Closing an energy window from both sides: the valence electrons of BSi⁻ at 3.70 Å

BSi⁻, with its nuclei 3.70 Å apart along z. We keep 8 electrons in 8 atom-centred combinations of RHF/cc-pVTZ orbitals, and freeze the other 12. They are 1 = s(B), 2 = s(Si), 3 = px(B), 4 = px(Si), 5 = py(B), 6 = py(Si), 7 = pz(B), 8 = pz(Si).

H = Σ h_pq E_pq + ½ Σ (pq|rs)(E_pq E_rs − δ_qr E_ps), where E_pq = a_p†a_q + b_p†b_q, and a and b annihilate up and down electrons. Our bounds are for this finite model, defined by these rounded integrals, with h_pq = h_qp, (pq|rs) = (qp|rs) = (rs|pq) and all others zero. Repulsion integrals under 3 were replaced by their mean field. All energies are in millihartree.
h11 = −1914, h22 = −2013, h33 = −1640, h44 = −1613, h55 = −1640, h66 = −1613, h77 = −1716, h88 = −1721, h12 = −1, h17 = −98, h18 = 3, h27 = −2, h28 = 89, h34 = 52, h56 = 52, h78 = 24
(11|11) = 464, (11|22) = 140, (11|33) = 432, (11|44) = 142, (11|55) = 432, (11|66) = 142, (11|77) = 457, (11|88) = 149, (22|22) = 402, (22|33) = 140, (22|44) = 341, (22|55) = 140, (22|66) = 341, (22|77) = 148, (22|88) = 372, (33|33) = 433, (33|44) = 143, (33|55) = 390, (33|66) = 141, (33|77) = 412, (33|88) = 149, (44|44) = 323, (44|55) = 141, (44|66) = 289, (44|77) = 148, (44|88) = 311, (55|55) = 433, (55|66) = 143, (55|77) = 412, (55|88) = 149, (66|66) = 323, (66|77) = 148, (66|88) = 311, (77|77) = 486, (77|88) = 160, (88|88) = 378
(13|13) = 90, (15|15) = 90, (17|17) = 95, (24|24) = 71, (26|26) = 71, (28|28) = 81, (34|34) = 3, (35|35) = 22, (37|37) = 24, (46|46) = 17, (48|48) = 20, (56|56) = 3, (57|57) = 24, (68|68) = 20
(11|12) = −3, (11|17) = −4, (11|27) = −9, (11|28) = −26, (11|34) = −18, (11|56) = −18, (11|78) = 4, (22|17) = 22, (22|18) = 7, (22|34) = −10, (22|56) = −10, (33|12) = −3, (33|17) = 5, (33|27) = −7, (33|28) = −25, (33|34) = −17, (33|56) = −15, (33|78) = 3, (44|17) = 20, (44|18) = 5, (44|28) = −4, (44|34) = −7, (44|56) = −6, (55|12) = −3, (55|17) = 5, (55|27) = −7, (55|28) = −25, (55|34) = −15, (55|56) = −17, (55|78) = 3, (66|17) = 20, (66|18) = 5, (66|28) = −4, (66|34) = −6, (66|56) = −7, (77|12) = −3, (77|17) = 9, (77|18) = −3, (77|27) = −9, (77|28) = −30, (77|34) = −16, (77|56) = −16, (77|78) = 3, (88|17) = 26, (88|18) = 6, (88|28) = −5, (88|34) = −7, (88|56) = −7
(12|17) = −3, (12|28) = 3, (13|14) = −6, (13|24) = 5, (13|37) = 4, (13|48) = −3, (15|16) = −6, (15|26) = 5, (15|57) = 4, (15|68) = −3, (17|28) = −8, (17|78) = −4, (23|24) = −4, (24|48) = −3, (25|26) = −4, (26|68) = −3, (28|78) = 5

We want a narrow window on the energy E of the lowest singlet. Is the lower bound or the trial state more at fault? The variational 2-RDM (two-electron reduced density matrix) lower bound, or bootstrap, is a semidefinite program. Its unknowns are the one- and two-body moments (expectation values), and it minimizes ⟨H⟩ under conditions that the true state meets. The moments that it finds, the minimizer, need not be those of any state. They can be taken real, and averaged over spin rotations and the changes of orbitals' signs that leave H unchanged. We start with the sum rules ⟨N⟩ = 8, ⟨E_pq N⟩ = 8⟨E_pq⟩ and ⟨S²⟩ = 0, and with ⟨O†O⟩ ≥ 0 for every O that removes two electrons (the P condition), adds two (Q) or moves one (G). At each step we try further conditions, going on to larger ones, up to a limit, if none gains much. We shortlist them by their results, and from that list keep the cheapest that gains at least two thirds as much as the best. We then try some larger trial states, and take the smallest that would gain more than that condition did. As if full CI were out of reach, we allow at most 1499 coefficients.

For orbital 1, say, n1 = E11, m1 = 2 − n1, q1 = n1 − 1, S1 is its spin, and z1 and s1 project on zero and single occupation. A configuration lists the number of electrons in each orbital. The upper bound comes from a cheap configuration-interaction (CI) trial state, here CI in the configurations 22011101, 02011121, 02211101, 22011110, 22101101, 21011111, 12011102 and 12011111, at −7919.273. Its main configurations, with their weights rounded down, are 22011101 85.2%, 22011110 5.1%, 22101101 3.6%, 02211101 2.1%, 02011121 2.1%, 21011111 0.97%. We start from the minimizer's likeliest configuration, and add others, now and later, in order of their gains in perturbation theory. Numbers are computed in floating point unless they are called proved. Proved bounds are rounded outwards. Unproved energies and gains can be off by 1 in their last digit, as we round them so that they add up. Working uses the printed numbers, an expectation value given without working uses the unrounded moments, and a 0 may be a small number rounded.

Step 1. P, Q and G give −8006.848, which leaves a gap of 87.575. We show a few of the moments, rounded, in units of 10⁻⁴. We mostly pick ones that differ a lot from the trial state's, or that a test below depends on.
moment | meaning | trial state | minimizer
q5 | excess electrons in py(B) | 0 | −3666
z1 | s(B) empty | 432 | 1401
q3q7 | excess electrons in px(B) times excess electrons in pz(B) | 8108 | 1526
S1·S6 | spin correlation of s(B) and py(Si) | −8 | −715
S4·S6 | spin correlation of px(Si) and py(Si) | −5739 | 968
S6·S8 | spin correlation of py(Si) and pz(Si) | −3366 | 629
E51² | a pair from s(B) to py(B) | 0 | −2847
Against the trial state, the minimizer changes the terms of H that move no electrons by +10.56. Among the others, it saves most on moving a pair from s(B) to py(B) (−25.62), then an electron from py(B) to py(Si) (−17.23), then an electron from pz(B) to pz(Si) (−10.10).

Erdahl's T1 condition is ⟨O†O + OO†⟩ ≥ 0 for any sum O of products of three annihilators. The three-body terms cancel. T2 is like T1, but for products of a creator followed by two annihilators. The negative eigenvalues of the whole T1 matrix, over spin orbitals, add up to −29456 in those units, with most weight on products of the orbitals 137 (6%), 157 (6%), 135 (5%) and 178 (5%). Those of T2 add up to −116197, led by 1†18 (2%), 1†14 (2%), 1†16 (2%) and 1†13 (2%).

To find the numbered tests, we scan thousands of simple inequalities at the minimizer, and pick a few that it breaks, favouring short ones with a large estimated gain.

(1) X = m1 − q3 − q5 − q7 − 1, or 4 less the electrons in s(B), px(B), py(B) and pz(B), takes integer values, so X² ≥ X.
⟨X⟩ = ⟨m1 − q3 − q5 − q7 − 1⟩ = 3346 − (−3666) − (−3666) − (−4848) − 10000 = 5526
⟨X²⟩ = ⟨4 − m1 + 2 q3 + 2 q5 + 2 q7 + 2 z1 − s3 − s5 − s7 − 2 m1q3 − 2 m1q5 − 2 m1q7 + 2 q3q5 + 2 q3q7 + 2 q5q7⟩ = 40000 − 3346 + 2(−3666) + 2(−3666) + 2(−4848) + 2(1401) − 5767 − 5767 − 4416 − 2(556) − 2(556) − 2(473) + 2(1073) + 2(1526) + 2(1526) = 4226
⟨½X(X − 1)⟩ = ½(4226) − ½(5526) = −650, which is impossible. The trial state gives 17.8.

(2) The spin of s(B) can't pair fully with px(Si), py(Si) and pz(Si) at once. They have spin j ≤ 3/2, and its product with a spin ½ is at least −(j + 1)/2. So S1·(S4 + S6 + S8) ≥ −(5/4) s1.
⟨(5/4) s1 + S1·S4 + S1·S6 + S1·S8⟩ = (5/4)(544) + (−715) + (−715) + (−648) = −1398, which is impossible. The trial state gives 37.

T2′ extends T2 by letting each of its two squares add its own single annihilators, on any of the same orbitals, to O. Braces limit O to some orbitals. Three sets in braces give the orbitals for each of O's three factors. Doublet or quartet limits O to that spin. We can ask that a few orbitals have a positive reduced density matrix, with only the electron numbers and spins that the other orbitals can complete. Its higher moments are new unknowns, shared with any other condition on those orbitals.
A condition's cost is its number of Lagrange multipliers: one for an equation or inequality, and r(r + 1)/2 for each spin block with r rows, which makes 6304 for P, Q and G. Its least eigenvalue is that of its matrix at the current minimizer, in the moments' units, with a row for each distinct product of operators. Its gain is the rise in the bound when we add it and solve again. A density matrix has a row for each allowed state. Higher moments are chosen to make the least eigenvalue as large as possible, even where kept conditions share them.
To search for good orbitals for a type of condition, we estimate the gains of many choices, solve with up to three of the most promising, and list the best. Other candidates may just take the orbitals of a numbered test. In all we solve with 10 conditions, and list 6.
condition | cost | least eigenvalue | gain
(1) alone | 1 | – | 8.516
(2) alone | 1 | – | 16.223
T2′ on {1,3} | 81 | −656 | 2.441
density matrix of {1,3,5} | 105 | −57 | 11.965
quartet T2 on {1,7,8}†{1,6,8}{4,6,8} | 171 | −287 | 5.778
T1 on {1}{3,5,6,7}{3,4,5,7,8} | 601 | −390 | 6.462
We keep (2) alone, and the gap falls to 71.352.

We can also lower the upper bound. The trial state has 22 coefficients, one for each spin-adapted configuration, and we try some with more.
trial state | coefficients | fall in energy
the same CI with 02211110 and 02101121 added | 26 | 1.875
the same CI with 02211110, 02101121, 20121101 and 20011112 added | 30 | 2.870
CI with at most two singly occupied orbitals | 630 | −2.192
CISDT (up to three electrons moved from 22011101) | 1170 | 22.824
We move to CISDT (up to three electrons moved from 22011101), at −7942.097, and the gap falls to 48.528.

Step 2. The unit is now 10⁻³.
moment | meaning | trial state | minimizer
q5q6 | excess electrons in py(B) times excess electrons in py(Si) | 0 | −267
S2·S6 | spin correlation of s(Si) and py(Si) | 1 | 9
S5·S6 | spin correlation of py(B) and py(Si) | 0 | −202
S6·S8 | spin correlation of py(Si) and pz(Si) | −305 | 14
E31² | a pair from s(B) to px(B) | −62 | −214

The negative eigenvalues of T1 add up to −2453, led by 178 (8%), 137 (5%), 157 (5%) and 468 (4%). Those of T2 add up to −8181, led by 1†18 (2%), 4†17 (2%), 6†17 (2%) and 4†15 (1%).

(3) X = −q5 − q6, or 2 less the electrons in py(B) and py(Si), takes integer values, so X² ≥ X.
⟨X⟩ = ⟨−q5 − q6⟩ = −(−394) − (−64) = 458
⟨X²⟩ = ⟨2 − s5 − s6 + 2 q5q6⟩ = 2000 − 574 − 626 + 2(−267) = 266
⟨½X(X − 1)⟩ = ½(266) − ½(458) = −96, which is impossible. The trial state gives 35. Mixing in 96/131 ≈ 73% of the trial state would repair it, so alone it can close at most that much of the gap.

(4) The spin of py(Si) can couple to s(Si) only while that holds one electron, and S2·S6 is −¾ in a singlet and ¼ in a triplet. So S2·S6 ≤ ¼ s2.
⟨¼ s2 − S2·S6⟩ = ¼(13) − 9 = −5.75, which is impossible. The trial state gives 2.2.

We solve with 25 conditions, and list 9. From a long list like this one we also drop some at random, but never the best of all.
condition | cost | least eigenvalue | gain
(3) alone | 1 | – | 0.133
(3) for every choice of orbitals | 28 | – | 0.287
(4) for every choice of orbitals | 56 | – | 0.722
density matrix of {1,3,5} | 105 | −0.93 | 1.125
doublet T1 on {1,7,8}{1,7,8}{3,4,5,6} | 666 | −35 | 2.605
density matrix of {1,2,7,8} | 945 | −1.0 | 5.460
quartet T2 on {1,3,4,5,6,8}†{1,4,7,8}{3,4,7,8} | 1830 | −41 | 1.556
T1 on {1,4,6}{1,3,4,5,8}{1,3,5,6,7} | 4066 | −75 | 2.808
doublet T1 on {1,3,5}{1,4,5,6,7,8}{3,4,5,6,7,8} | 4278 | −83 | 4.204
The last addition has cut the gain of the density matrix of {1,3,5} from 11.965 to 1.125. We keep the density matrix of {1,2,7,8}, and the gap falls to 43.068.

trial state | coefficients | fall in energy
the same CI with 02220110, 02200121 and 02221010 added | 1173 | 2.388
the same CI with 02220110, 02200121, 02221010, 00111221, 01221011, 00112112, 00221201 and 00021221 added | 1181 | 2.625
The condition gained more, so the trial state stays.

Step 3.
moment | meaning | trial state | minimizer
q4 | excess electrons in px(Si) | 261 | −33
z2 | s(Si) empty | 6 | 14
S5·S6 | spin correlation of py(B) and py(Si) | 0 | −276
S6·S8 | spin correlation of py(Si) and pz(Si) | −305 | −12
E31² | a pair from s(B) to px(B) | −62 | −187
Against the trial state, the minimizer changes the terms of H that move no electrons by −11.19. Among the others, it saves most on moving a pair from s(B) to px(B) (−11.24), then a pair from s(B) to pz(B) (−7.40), then an electron from py(B) to py(Si) (−6.49).

The negative eigenvalues of T1 add up to −1761, led by 135 (7%), 137 (6%), 157 (6%) and 468 (5%). Those of T2 add up to −6621, led by 4†15 (2%), 6†13 (2%), 3†34 (2%) and 5†56 (2%).

(5) W = 3 S2·S7 − 5 S2·S6 vanishes unless s(Si) has an unpaired electron. If only orbital 7 has one too, W ≥ −9/4, and if only 6 has, W ≥ −5/4. If both have, W is −½ in the quartet and −3 or 4 in the doublets. So W ≥ −3 s2.
⟨3 s2 + 3 S2·S7 − 5 S2·S6⟩ = 3(12) + 3(−7) − 5(6) = −15, which is impossible. The trial state gives 10.4. So alone it can close at most 15/25.4 ≈ 59% of the gap.

(6) X = −q4 − q6 − q8, or 3 less the electrons in px(Si), py(Si) and pz(Si), takes integer values, so X² ≥ X.
⟨X⟩ = ⟨−q4 − q6 − q8⟩ = −(−33) − (−33) − (−310) = 376
⟨X²⟩ = ⟨3 − s4 − s6 − s8 + 2 q4q6 + 2 q4q8 + 2 q6q8⟩ = 3000 − 669 − 669 − 581 + 2(−139) + 2(−119) + 2(−119) = 327
⟨½X(X − 1)⟩ = ½(327) − ½(376) = −24.5, which is impossible. The trial state gives 24.7. So alone it can close at most 24.5/49.2 ≈ 50% of the gap.

We solve with 12 conditions, and list 8.
condition | cost | least eigenvalue | gain
(5) alone | 1 | – | 0.104
(6) alone | 1 | – | 0.448
density matrix of {2,6,7} | 105 | −0.44 | 0.181
T2′ on {3,4,5,6}†{4,6}{3,4,5,6} | 1806 | −55 | 0.905
doublet T1 on {1,3,5}{1,4,5,6,7,8}{3,4,5,6,7,8} | 4278 | −77 | 3.138
quartet T2 on {1,3,4,5,6,7,8}†{1,4,5,6,8}{3,4,5,6,8} | 5565 | −46 | 2.846
T1 on {3,4,5,6}{1,3,5,6,7,8}{1,4,5,6,7,8} | 6055 | −79 | 4.019
doublet T1 on {1,3,4,5,7}{1,4,5,6,7,8}{3,4,5,6,7,8} | 6105 | −79 | 3.637
We keep doublet T1 on {1,3,5}{1,4,5,6,7,8}{3,4,5,6,7,8}, and the gap falls to 39.930.

trial state | coefficients | fall in energy
the same CI with 02220110, 02200121 and 02221010 added | 1173 | 2.388
the same CI with 02220110, 02200121, 02221010, 00111221, 01221011, 00112112, 00221201 and 00021221 added | 1181 | 2.625
The condition gained more, so the trial state stays.

Step 4. The unit is now 10⁻⁴.
moment | meaning | trial state | minimizer
z2 | s(Si) empty | 60 | 144
S2·S4 | spin correlation of s(Si) and px(Si) | 12 | 60
S5·S6 | spin correlation of py(B) and py(Si) | 0 | −3079
S6·S8 | spin correlation of py(Si) and pz(Si) | −3047 | 4
E31² | a pair from s(B) to px(B) | −622 | −1769

The negative eigenvalues of T1 add up to −6571, led by 468 (7%), 147 (4%), 167 (4%) and 235 (4%). Those of T2 add up to −31335, led by 3†56 (2%), 5†34 (2%), 3†34 (2%) and 5†56 (2%).

(7) The spin of px(Si) can couple to s(Si) only while that holds one electron. So S2·S4 ≤ ¼ s2.
⟨¼ s2 − S2·S4⟩ = ¼(117) − 60 ≈ −31, which is impossible. The trial state gives 18.7. So alone it can close at most 31/49.7 ≈ 62% of the gap.

We solve with 14 conditions, and list 9.
condition | cost | least eigenvalue | gain
(7) alone | 1 | – | 0.082
density matrix of {2,4} | 15 | −15 | 0.082
density matrix of {1,2,3,4} | 945 | −5.0 | 1.314
density matrices of {1,2,3,4} and {2,4,6,7} | 1890 | −5.0 | 1.616
T1 on {3,4,5,6}{1,3,5,6,7,8}{1,4,5,6,7,8} | 6055 | −292 | 0.881
quartet T2 on {1,2,3,4,5,6,7,8}†{3,5,6,7,8}{4,5,6,7,8} | 7260 | −239 | 0.900
quartet T2 on {1,3,4,5,6,7,8}†{1,3,5,6,8}{2,3,4,5,6,7,8} | 15400 | −244 | 2.748
all of T1 | 15792 | −304 | 1.983
T2′ on {1,3,4,5,6,7,8}†{1,3,4,5,6}{1,3,4,5,6} | 20440 | −356 | 0.736
We keep quartet T2 on {1,3,4,5,6,7,8}†{1,3,5,6,8}{2,3,4,5,6,7,8}, and the gap falls to 37.182.

trial state | coefficients | fall in energy
the same CI with 02220110, 02200121 and 02221010 added | 1173 | 2.388
the same CI with 02220110, 02200121, 02221010, 00111221, 01221011, 00112112, 00221201 and 00021221 added | 1181 | 2.625
The condition gained more, so the trial state stays.

Step 5.
moment | meaning | trial state | minimizer
q4 | excess electrons in px(Si) | 2608 | −460
q6q8 | excess electrons in py(Si) times excess electrons in pz(Si) | 137 | −1213
S5·S6 | spin correlation of py(B) and py(Si) | 0 | −2685
S6·S8 | spin correlation of py(Si) and pz(Si) | −3047 | 67
E31² | a pair from s(B) to px(B) | −622 | −1854
Against the trial state, the minimizer changes the terms of H that move no electrons by −14.31. Among the others, it saves most on moving a pair from s(B) to px(B) (−11.09), then an electron from py(B) to py(Si) (−4.78), then an electron from s(B) to pz(Si) (−3.91).

The negative eigenvalues of T1 add up to −4083, led by 468 (10%), 235 (5%), 147 (5%) and 237 (4%). Those of T2 add up to −9451, led by 2†23 (3%), 3†34 (2%), 1†13 (2%) and 2†24 (2%).

(8) X = 2 m2 − q4 − q6 − q8 takes integer values, so X² ≥ X.
⟨X⟩ = ⟨2 m2 − q4 − q6 − q8⟩ = 2(388) − (−460) − (−527) − (−2714) = 4477
⟨X²⟩ = ⟨3 + 4 m2 + 8 z2 − s4 − s6 − s8 − 4 m2q4 − 4 m2q6 − 4 m2q8 + 2 q4q6 + 2 q4q8 + 2 q6q8⟩ = 30000 + 4(388) + 8(121) − 6537 − 6645 − 5705 − 4(87) − 4(110) − 4(231) + 2(−1384) + 2(−1374) + 2(−1213) = 3979
⟨½X(X − 1)⟩ = ½(3979) − ½(4477) = −249, which is impossible. The trial state gives 396. So alone it can close at most 249/645 ≈ 39% of the gap.

We solve with 9 conditions, and list 7.
condition | cost | least eigenvalue | gain
(8) alone | 1 | – | 0.524
density matrix of {2,4,6,8} | 945 | −2.5 | 6.969
T2′ on {2,4,6,7} | 2928 | −28 | 0.161
doublet T1 on {2,4,5,6,8}{2,3,4,5,6,8}{3,4,5,6,7,8} | 5565 | −90 | 0.220
quartet T2 on {1,2,3,4,7,8}†{1,3,4,5,7,8}{2,3,4,5,7,8} | 8001 | −58 | 0.265
all of T1 | 15792 | −256 | 1.124
T2′ on {3,4,5,6,7,8}†{3,4,6,8}{3,4,5,6,7,8} | 24480 | −290 | 1.456
We keep the density matrix of {2,4,6,8}, and the gap falls to 30.213.

trial state | coefficients | fall in energy
the same CI with 02220110, 02200121 and 02221010 added | 1173 | 2.388
the same CI with 02220110, 02200121, 02221010, 00111221, 01221011, 00112112, 00221201 and 00021221 added | 1181 | 2.625
The condition gained more, so the trial state stays.

We stop here, at our limit of five steps.

These five additions cost 21569. Leaving out each addition in turn would lose 1.434, 2.547, 0.379, 3.111 and 6.969. For comparison, with the last trial state, P, Q and G would leave 49.404 with all of T1 at a cost of 15792, or 31.171 with all of T2′ at a cost of 164856.

For the conditions that we kept, the Lagrange multipliers write H as a constant plus terms with nonnegative expectation values (a sum-of-squares certificate, too long to print). Rounding them and the trial state, checking in exact arithmetic and rounding the result outwards proves −7972.311 ≤ E ≤ −7942.096.
Evaluating the certificate in the trial state shows where the remaining gap is, rounded so as to add up: 4.897 in P, 3.946 in Q, 6.138 in G, 0.697 in (2), 1.138 in the density matrix of {1,2,7,8}, 2.231 in doublet T1 on {1,3,5}{1,4,5,6,7,8}{3,4,5,6,7,8}, 7.737 in quartet T2 on {1,3,4,5,6,7,8}†{1,3,5,6,8}{2,3,4,5,6,7,8} and 3.429 in the density matrix of {2,4,6,8}. Full CI, which is affordable here, gives −7945.212, so 3.115 of the gap is the trial state's own error.